Where Temple's bound loses for ¹A′, ³A′ and ³A″ in CHeH⁷⁺ (isosceles triangle with apex angle 120°, R = 0.8 bohr)

Two electrons move in the continuum around fixed nuclei: C and He are each a distance R from H, at an angle of 120°, where R = 0.8. In atomic units Ĥ = h₁ + h₂ + 1/r₁₂, with h = −∇²/2 − 6/r_C − 1/r_H − 2/r_He. Energies omit the nuclear repulsion, 2/0.8 + 6/0.8 + 12/1.386 ≈ 18.66. The point group is Cs, with C at (0.39, 0, 0), H at (−0.35, −0.32, 0) and He at (−0.99, 0.16, 0). In each of the sectors ¹A′ (totally symmetric), ³A′ and ³A″ (transforming like z), the levels are E₀ ≤ E₁ ≤ …, with each multiplet counted once. How is a trial function's residual spread over kinetic energy, and what does weighting it gain?

Bounds are rounded outwards (lower ones and ρ down, upper ones up), and gaps and percentages come from the printed numbers. Gaps, w and w·m are rounded up, and shares of ‖r‖² down.

Certified lower bounds on the levels of h include −20.770 (1a′), −8.757 (2a′), −7.045 (3a′), −6.920 (1a″), −6.344 (4a′), −4.343 (2a″) and −3.797 (3a″). Their sums bound the levels of Ĥ, as the repulsion is positive. Bazley's projection, 1/r₁₂ ≥ (Q r₁₂ Q)⁻¹ with Q spanned by the pairs of 45 orbitals, restores part of it:

sector | some low configurations without repulsion | Bazley's E₀ ≥ | Bazley's E₁ ≥
¹A′ | (1a′)² −41.540, 1a′ 2a′ −29.527, 1a′ 3a′ −27.815 | −38.206 | −28.301
³A′ | 1a′ 2a′ −29.527, 1a′ 3a′ −27.815, 1a′ 4a′ −27.114 | −28.408 | −26.531
³A″ | 1a′ 1a″ −27.690, 1a′ 2a″ −25.113, 1a′ 3a″ −24.567 | −26.367 | −24.316

For a normalized ψ of K symmetrized correlated Gaussians, λ = ⟨Ĥ⟩ is an upper bound and r = (Ĥ − λ)ψ is the residual. If λ < ρ ≤ E₁, then (Ĥ − E₀)(Ĥ − ρ) ≥ 0, which gives Temple's E₀ ≥ λ − ‖r‖²/(ρ − λ). Even with half its kinetic energy, h is certified to stay above −42. So with T the electrons' kinetic energy and any s > 0, Ĥ + c ≥ (T + s)/2 for c = 84 + s/2. Dividing the product by Ĥ + c discounts the residual's short wavelengths, and gives the weighted bound E₀ ≥ λ − μ(ρ + c)/(ρ − λ) for a certified μ ≥ 2⟨r|(T + s)⁻¹|r⟩. Both norms are rounded up far enough to cover the rounding of λ.

Both norms come from m(t) = ⟨r|exp(−tT)|r⟩, in which kinetic energies above about 1/t are damped: ‖r‖² = m(0), and μ must be at least 2∫exp(−st)m(t)dt over t > 0. That integrand is convex, so trapezoids overestimate it, and any μ ≥ Σ w·m will do. The weight w is exp(−st) times the lengths of the intervals beside t, with 2/s for the unbounded one. Each sector's first table has m for several bases, and that sum for the largest, all rounded up. Its second compares some smaller bases' gaps with their error, estimated by the height δ of their λ above the best one.

¹A′ has ρ = −28.301, s = 20 and c = 94:

t | m, K = 8 | m, K = 32 | m, K = 128 | w | w·m
0 | 205 | 33.1 | 6.35 | 5.00×10⁻⁸ | 3.18×10⁻⁷
5×10⁻⁸ | not computed | not computed | 1.11 | 2.00×10⁻⁷ | 2.22×10⁻⁷
2×10⁻⁷ | not computed | not computed | 0.251 | 9.50×10⁻⁷ | 2.39×10⁻⁷
1×10⁻⁶ | not computed | 7.60 | 0.0615 | 4.80×10⁻⁶ | 2.96×10⁻⁷
5×10⁻⁶ | not computed | 2.08 | 0.0163 | 1.90×10⁻⁵ | 3.10×10⁻⁷
2×10⁻⁵ | 77.1 | 0.871 | 0.00602 | 9.50×10⁻⁵ | 5.72×10⁻⁷
0.0001 | 21.7 | 0.254 | 0.00195 | 0.000480 | 9.36×10⁻⁷
0.0005 | 4.66 | 0.0565 | 0.000568 | 0.00189 | 1.08×10⁻⁶
0.002 | 1.18 | 0.0145 | 0.000158 | 0.00913 | 1.45×10⁻⁶
0.01 | 0.212 | 0.00312 | 2.21×10⁻⁵ | 0.0393 | 8.69×10⁻⁷
0.05 | 0.0422 | 0.000484 | 1.85×10⁻⁶ | 0.0516 | 9.55×10⁻⁸

The sum is at most 6.39×10⁻⁶. With μ = 6.39×10⁻⁶ and λ = −37.8243168 the gap is 6.39×10⁻⁶·65.699/9.5233168 ≤ 0.0000441, against Temple's 6.35/9.5233168 ≤ 0.667. So E₀ ∈ [−37.8243609, −37.8243168].

K | λ | δ | ‖r‖² | μ | Temple gap/δ | weighted gap/δ
2 | −37.059 | 0.765 | 631 | 1.64 | 94 | 16
4 | −37.632 | 0.192 | 433 | 0.437 | 242 | 16
8 | −37.801 | 0.0233 | 205 | 0.0522 | 926 | 15
16 | −37.8216 | 0.00272 | 75.9 | 0.00587 | 2931 | 15
32 | −37.82403 | 0.000287 | 33.1 | 0.000701 | 12111 | 17

³A′ has ρ = −26.531, s = 20 and c = 94:

t | m, K = 16 | m, K = 64 | m, K = 256 | w | w·m
0 | 107 | 20.0 | 5.40 | 2.00×10⁻⁷ | 1.08×10⁻⁶
2×10⁻⁷ | not computed | not computed | 0.498 | 1.00×10⁻⁶ | 4.98×10⁻⁷
1×10⁻⁶ | not computed | not computed | 0.135 | 4.80×10⁻⁶ | 6.48×10⁻⁷
5×10⁻⁶ | not computed | 2.41 | 0.0395 | 1.90×10⁻⁵ | 7.51×10⁻⁷
2×10⁻⁵ | 37.4 | 1.18 | 0.0152 | 9.50×10⁻⁵ | 1.45×10⁻⁶
0.0001 | 13.7 | 0.386 | 0.00466 | 0.000480 | 2.24×10⁻⁶
0.0005 | 5.74 | 0.117 | 0.00161 | 0.00189 | 3.05×10⁻⁶
0.002 | 1.88 | 0.0352 | 0.000601 | 0.00913 | 5.49×10⁻⁶
0.01 | 0.338 | 0.00677 | 0.000131 | 0.0393 | 5.15×10⁻⁶
0.05 | 0.0474 | 0.000999 | 1.58×10⁻⁵ | 0.0516 | 8.16×10⁻⁷

The sum is at most 2.12×10⁻⁵. With μ = 2.12×10⁻⁵ and λ = −28.324568 the gap is 2.12×10⁻⁵·67.469/1.793568 ≤ 0.000798, against Temple's 5.40/1.793568 ≤ 3.02. So E₀ ∈ [−28.325366, −28.324568].

K | λ | δ | ‖r‖² | μ | Temple gap/δ | weighted gap/δ
2 | −27.494 | 0.831 | 388 | 1.33 | 485 | 112
4 | −27.976 | 0.349 | 275 | 0.412 | 545 | 55
8 | −28.195 | 0.130 | 131 | 0.179 | 606 | 56
16 | −28.295 | 0.0296 | 107 | 0.0561 | 2049 | 72

³A″ has ρ = −24.316, s = 20 and c = 94:

t | m, K = 16 | m, K = 64 | m, K = 256 | w | w·m
0 | 82.8 | 12.3 | 6.29 | 2.00×10⁻⁷ | 1.26×10⁻⁶
2×10⁻⁷ | not computed | not computed | 1.02 | 1.00×10⁻⁶ | 1.02×10⁻⁶
1×10⁻⁶ | not computed | not computed | 0.194 | 4.80×10⁻⁶ | 9.32×10⁻⁷
5×10⁻⁶ | not computed | 0.545 | 0.0452 | 1.90×10⁻⁵ | 8.59×10⁻⁷
2×10⁻⁵ | 20.1 | 0.212 | 0.0204 | 9.50×10⁻⁵ | 1.94×10⁻⁶
0.0001 | 4.21 | 0.0925 | 0.00768 | 0.000480 | 3.69×10⁻⁶
0.0005 | 1.07 | 0.0393 | 0.00266 | 0.00189 | 5.03×10⁻⁶
0.002 | 0.343 | 0.0140 | 0.00104 | 0.00913 | 9.50×10⁻⁶
0.01 | 0.0962 | 0.00264 | 0.000243 | 0.0393 | 9.55×10⁻⁶
0.05 | 0.0159 | 0.000344 | 3.34×10⁻⁵ | 0.0516 | 1.73×10⁻⁶

The sum is at most 3.56×10⁻⁵. With μ = 3.56×10⁻⁵ and λ = −26.28855 the gap is 3.56×10⁻⁵·69.684/1.97255 ≤ 0.00126, against Temple's 6.29/1.97255 ≤ 3.19. So E₀ ∈ [−26.28981, −26.28855].

K | λ | δ | ‖r‖² | μ | Temple gap/δ | weighted gap/δ
2 | −25.523 | 0.766 | 364 | 1.25 | 394 | 94
4 | −26.085 | 0.204 | 263 | 0.351 | 729 | 68
8 | −26.244 | 0.0446 | 141 | 0.0612 | 1640 | 50

At most 2.72 m(t) of ‖r‖² can lie at kinetic energies T < 1/t, so the rest lies higher. That share is shown for the largest basis, using a lower bound on its ‖r‖². The table also gives the factors by which the error and the two norms fall as K grows, and the enclosure's width relative to the ionization energy (the ion's ground energy, from a separate trial function, less this level's upper bound: −20.705 + 37.824 = 17.119 for ¹A′, −20.705 + 28.324 = 7.619 for ³A′, −20.705 + 26.288 = 5.583 for ³A″).

sector | share of ‖r‖² | K | δ falls by | μ by | ‖r‖² by | width | seconds for the largest basis
¹A′ | 1 − 2.72·0.251/6.34 ≥ 89% at T > 5000000 | 8 → 32 | 81 | 74 | 6.2 | 0.00026% | 11
³A′ | 1 − 2.72·0.498/5.39 ≥ 74% at T > 5000000 | 4 → 16 | 12 | 7.3 | 2.6 | 0.010% | 40
³A″ | 1 − 2.72·0.194/6.27 ≥ 91% at T > 1000000 | 2 → 8 | 17 | 20 | 2.6 | 0.023% | 69